Temple's bound for H₉⁸⁺ as a piece of the square lattice

Nuclei 1–9, each of charge 1, are fixed in the xy plane at (0,1), (1,0), (1,1), (1,2), (1,3), (2,3), (3,3), (3,4) and (4,3), in units of 0.6. An electron in ℝ³, at distances r₁, …, r₉ from them, has H = −½Δ − 1/r₁ − … − 1/r₉ in atomic units. We enclose its ground energy E from a trial function's mean ⟨H⟩ and variance σ².

Bounds are rounded outwards (lower ones down, upper ones up), and gaps come from the printed numbers. Each basis's ⟨H⟩ and Eckart's numerator are rounded up, and ρ and Eckart's denominator down.

The point group C₂v makes the sites within {1,8}, {2,9}, {3,7} and {4,6} equivalent. The distances, which the sums use unrounded, are
site | to 1,8 | to 2,9 | to 3,7 | to 4,6 | to 5 | others' charge/distance, summed | ⟨H⟩ in its 1s orbital
1 | 2.55 | 0.849, 2.68 | 0.6, 2.16 | 0.849, 1.70 | 1.34 | 6.59 | −5.28
2 | 0.849, 2.68 | 2.55 | 0.6, 2.16 | 1.2, 1.90 | 1.8 | 5.99 | −5.01
3 | 0.6, 2.16 | 0.6, 2.16 | 1.70 | 0.6, 1.34 | 1.2 | 8.09 | −5.81
4 | 0.849, 1.70 | 1.2, 1.90 | 0.6, 1.34 | 0.849 | 0.6 | 8.39 | −6.11
5 | 1.34 (×2) | 1.8 (×2) | 1.2 (×2) | 0.6 (×2) | – | 7.60 | −5.84

The ground state has no node, so the group leaves it unchanged, and all trial functions below are invariant too. If ρ is at most the next level of that symmetry, then ⟨(H−E)(H−ρ)⟩ ≥ 0, so E ≥ ⟨H⟩ − σ²/(ρ − ⟨H⟩) once ⟨H⟩ < ρ. Birman–Schwinger with N Sturmian shells on each of the 9 sites and a bounded tail certifies these floors under the first three such levels:
N | lowest | second | third | time
2 | −9.48 | −8.11 | −6.77 | 70 ms
4 | −8.25 | −6.07 | −5.08 | 70 ms
6 | −8.15 | −5.81 | −4.90 | 0.2 s
8 | −8.13 | −5.77 | −4.87 | 0.9 s
11 | −8.123 | −5.753 | −4.855 | 5.5 s
So take ρ = −5.76.

As a first trial function u, add up
3e^(−4rᵢ²) for i = 1,8;
e^(−0.5rᵢ²) + 2e^(−4rᵢ²) for i = 2,9;
−5e^(−0.5rᵢ²) + 6e^(−4rᵢ²) for i = 3,7;
10e^(−0.5rᵢ²) + 10e^(−4rᵢ²) for i = 4,6;
−7e^(−0.5r₅²) + 5e^(−4r₅²).
With T = −½Δ and V = T − H, normalized u has ⟨T⟩ = 1.88, ⟨V⟩ = 9.86, ‖Tu‖² = 9.77, 2⟨Tu,Vu⟩ = 48.96 and ⟨V²⟩ = 105.90. So ⟨H⟩ is in [−7.99, −7.98] and σ² = ‖Hu‖² − ⟨H⟩² ≈ 9.77 − 48.96 + 105.90 − 63.72, from unrounded integrals, is at most 3.00, which gives E ≥ −7.99 − 3.00/2.22 ≥ −9.35.

Now give each site Gaussians with exponents 0.1×2.5ʲ, j = 0–31 for s, 1–10 for p, 1–6 for d and 2–4 for f, and keep their combinations of that symmetry; the interval integrals take 44 s. Temple uses the Ritz vector, and Lehmann's bound is Temple's maximized over the basis, which grows in j or in angular momentum, whichever gives the smaller σ². The split is the percentage of σ² within 0.06 of a site, from 0.06 to 0.6, and beyond 0.6 (uncertified).
basis | size | ⟨H⟩ | σ² ≤ | split | Temple | Lehmann | its gap/(−E)
s, j≤3 | 20 | −7.998 | 3.21 | 37/52/11 | −9.44 | −9.31 | 16%
s, j≤6 | 35 | −8.111 | 1.21 | 81/17/2 | −8.63 | −8.60 | 6.0%
s, j≤10 | 55 | −8.113 | 0.299 | 66/28/6 | −8.25 | −8.24 | 1.6%
s, j≤15 | 80 | −8.1133 | 0.124 | 19/67/14 | −8.166 | −8.161 | 0.59%
sp, j≤15 | 170 | −8.1188 | 0.0286 | 71/24/5 | −8.131 | −8.131 | 0.15%
sp, j≤20 | 195 | −8.11882 | 0.0108 | 24/64/12 | −8.1234 | −8.1228 | 0.049%
spd, j≤20 | 279 | −8.119043 | 0.00218 | 94/4/2 | −8.11997 | −8.11994 | 0.011%
spd, j≤25 | 304 | −8.119043 | 0.000342 | 64/25/11 | −8.11919 | −8.11918 | 0.0017%
spd, j≤31 | 334 | −8.1190435 | 0.000151 | 18/57/25 | −8.119108 | −8.119094 | 0.00062%
spdf, j≤31 | 388 | −8.1190446 | 0.000108 | 23/61/16 | −8.119091 | −8.119082 | 0.00046%
In the last row Temple's bound is 0.000108/2.36 ≈ 4.6×10⁻⁵ under ⟨H⟩, and beats the Sturmian floor −8.123.

Raising the top exponent from 9.1×10⁶ to 8.9×10⁸ divides σ² by 6.4 and lifts Temple's bound by 0.00078, while the unrounded ⟨H⟩ moves by less than 10⁻⁹. A missing cusp costs variance in proportion to (charge × ψ)² at the site. The best ψ has |ψ| = 0.35 at {1,8}, |ψ| = 0.22 at {2,9}, |ψ| = 0.64 at {3,7}, |ψ| = 0.92 at {4,6} and |ψ| = 0.75 at {5}, which, counting every site, predicts shares of 7%, 3%, 24%, 50% and 16%; within 0.06 of the sites, the row spd, j≤20 has 7%, 3%, 24%, 50% and 16% (rounded to total 100%).

Leaving out some of the 388 functions moves the two unrounded bounds as follows:
left out | ⟨H⟩ rises by | Lehmann falls by
j>10 | 7.7×10⁻⁶ | 0.081
exponents up to 0.25 | 1.5×10⁻⁶ | 9.2×10⁻⁶
p | 0.00014 | 0.0045
d | 0.00012 | 0.0019
f | 1.1×10⁻⁶ | 1.2×10⁻⁵
those on {1,8} | 0.0015 | 0.0095
those on {2,9} | 0.00052 | 0.0019
those on {3,7} | 0.0040 | 0.018
those on {4,6} | 0.0091 | 0.072
those on {5} | 0.0025 | 0.0084

With ρ = −8.11 from N = 2, Temple's last gap would be 0.012 in place of 4.6×10⁻⁵. Ignoring symmetry, ρ couldn't exceed the first excited level, about −6.96 (uncertified), which would widen the gap at least 2.0-fold. Lehmann's method with two levels under ρ = −4.86 gives E ≥ −8.119071. Its floor for the second level of this symmetry, with the second Ritz value, puts that level in [−5.746405, −5.746308], which is [2.37263, 2.37277] above E. By Eckart's inequality, at most (⟨H⟩ − E)/(ρ − E) ≤ 2.7×10⁻⁵/2.35 ≤ 1.2×10⁻⁵ of the last Ritz vector's squared norm lies outside the true state. Altogether −8.119071 ≤ E ≤ −8.1190446.